Band bottom of a body-centred tetragonal array of antidots with space group I4̄2d

A particle in the infinite continuum has H = −∇²/(4π²) + V. The cell is spanned by perpendicular vectors of lengths 1, 1 and 1.5, with the extra translation (1/2, 1/2, 1/2). With centres in fractional coordinates, V = 20 in balls of radius 0.12 centred at (0.1, 3/4, 0), (0.1, 3/4, 1/4), (1/4, 0.1, 0), (1/4, 0.1, 3/4), (1/4, 0.4, 1/4), (1/4, 0.4, 1/2), (0.4, 3/4, 1/2) and (0.4, 3/4, 3/4); and V = 0 elsewhere. Bound its least energy E₀.

Bounds are rounded outwards (lower ones down, upper ones up), and each term in a sum's upper bound is rounded up. Percentage widths come from the printed numbers.

The balls fill f = 16×(4π/3)×0.12³/1.5 ≈ 0.07721 of the cell. So ⟨V⟩ ≈ 1.544, its variance is σ² ≈ 28.50, and 0 ≤ E₀ ≤ 1.55. Wave vectors are listed in the reciprocal basis, so exp(2πi G·r) is periodic for integers G = (h, j, l) with h + j + l even, and |G|² = h² + j² + (4/9)l². The ground state is periodic, and every wave but the constant has kinetic energy t = |G|² ≥ 13/9. Temple's bound fails, since 13/9 doesn't exceed ⟨V⟩. Capping all those t at 13/9 lowers H to 13/9 + V minus 13/9 times the projector on the constant. So E is a lower bound if 13/9 + V − E is positive, with harmonic mean at least 13/9. At E = 0.1 that mean is 1/(0.07721/(13/9 + 19.9) + 0.92279/(13/9 − 0.1)) ≈ 1.449.

The Fourier coefficients are V(G) = V f F S, where F = 3(sin x − x cos x)/x³ at x = 2π|G| × radius, and S is the mean of exp(−2πi G·r) over the centres. Let w sum |V(G)|² over a set of equivalent G, so that by Parseval the w total σ². Among the first shells, it vanishes for (0, 0, 2), (1, 1, 0), (1, 1, 2) and (2, 0, 2). Off the constant, H ≥ t, so by the Schur complement any E below 13/9 with Σ w/(t − E) ≤ ⟨V⟩ − E is a lower bound. Try E = −2, with F and w calculated from unrounded values:

G | count | t | x | F | S | w | w/(t + 2) ≤
(1, 0, 1) | 8 | 13/9 | 0.91 | 0.920 | 0.202 − 0.202i | 1.322 | 0.384
(2, 0, 0) | 4 | 4 | 1.51 | 0.790 | −0.345 | 0.7111 | 0.119
(1, 0, 3) | 8 | 5 | 1.69 | 0.743 | 0.202 + 0.202i | 0.8619 | 0.124
(2, 1, 1) | 16 | 49/9 | 1.76 | 0.723 | 0.036 − 0.440i | 3.8843 | 0.522

The remaining 21.72, or 76% of σ², has t ≥ 64/9 and adds at most 2.384. The total, 3.533, is under ⟨V⟩ − E ≥ 3.544, so E₀ ≥ −2, which is worse than 0.1, and even than min V.

Now keep all waves below t = Λ, and write [g] for a function's matrix in them. Schur's bound subtracts ([V²] − [V]²)/(Λ − E) from [V]. Capping the kinetic energy at Λ replaces [V] by [1/(Λ + V − E)]⁻¹ − Λ + E, since a positive g is at least [1/g]⁻¹. Either way, E is a lower bound if t plus that matrix has no eigenvalue below E.

waves | Λ | Ritz (upper) | Schur | capped | width/(⟨V⟩ − E₀) | time
1 | 13/9 | 1.55 | −3.85 | 0.10 | 135% | 3 ms
15 | 34/9 | 0.80 | −3.26 | 0.23 | 53% | 4 ms
59 | 64/9 | 0.59 | −1.71 | 0.33 | 24% | 11 ms
153 | 121/9 | 0.486 | 0.296 | 0.402 | 7.8% | 53 ms
379 | 229/9 | 0.471 | 0.400 | 0.428 | 4.0% | 0.7 s
975 | 421/9 | 0.466 | 0.437 | 0.443 | 2.1% | 11 s

So 0.443 ≤ E₀ ≤ 0.466. The table's percentages take ⟨V⟩ − E₀ as 1.078. From 153 waves on, the width falls about as Λ^−1.0. The Ritz state has kinetic energy 0.32, and 0.72% of its weight in the balls, which fill 7.7%.

Second-order perturbation theory has Σw/t ≈ 0.9152 + 0.1778 + 0.1724 + 0.7134, plus at most 3.055. Its energy, in [−3.49, −0.43], is provably too low.

At other strengths:

V scaled by | ⟨V⟩ | capped, one wave | E₀ from 379 waves
−1 | −1.54 | −18.68 | [−10.9, −9.6]
0.25 | 0.39 | 0.08 | [0.238, 0.247]
1 | 1.54 | 0.10 | [0.428, 0.471]
4 | 6.18 | 0.10 | [0.53, 0.67]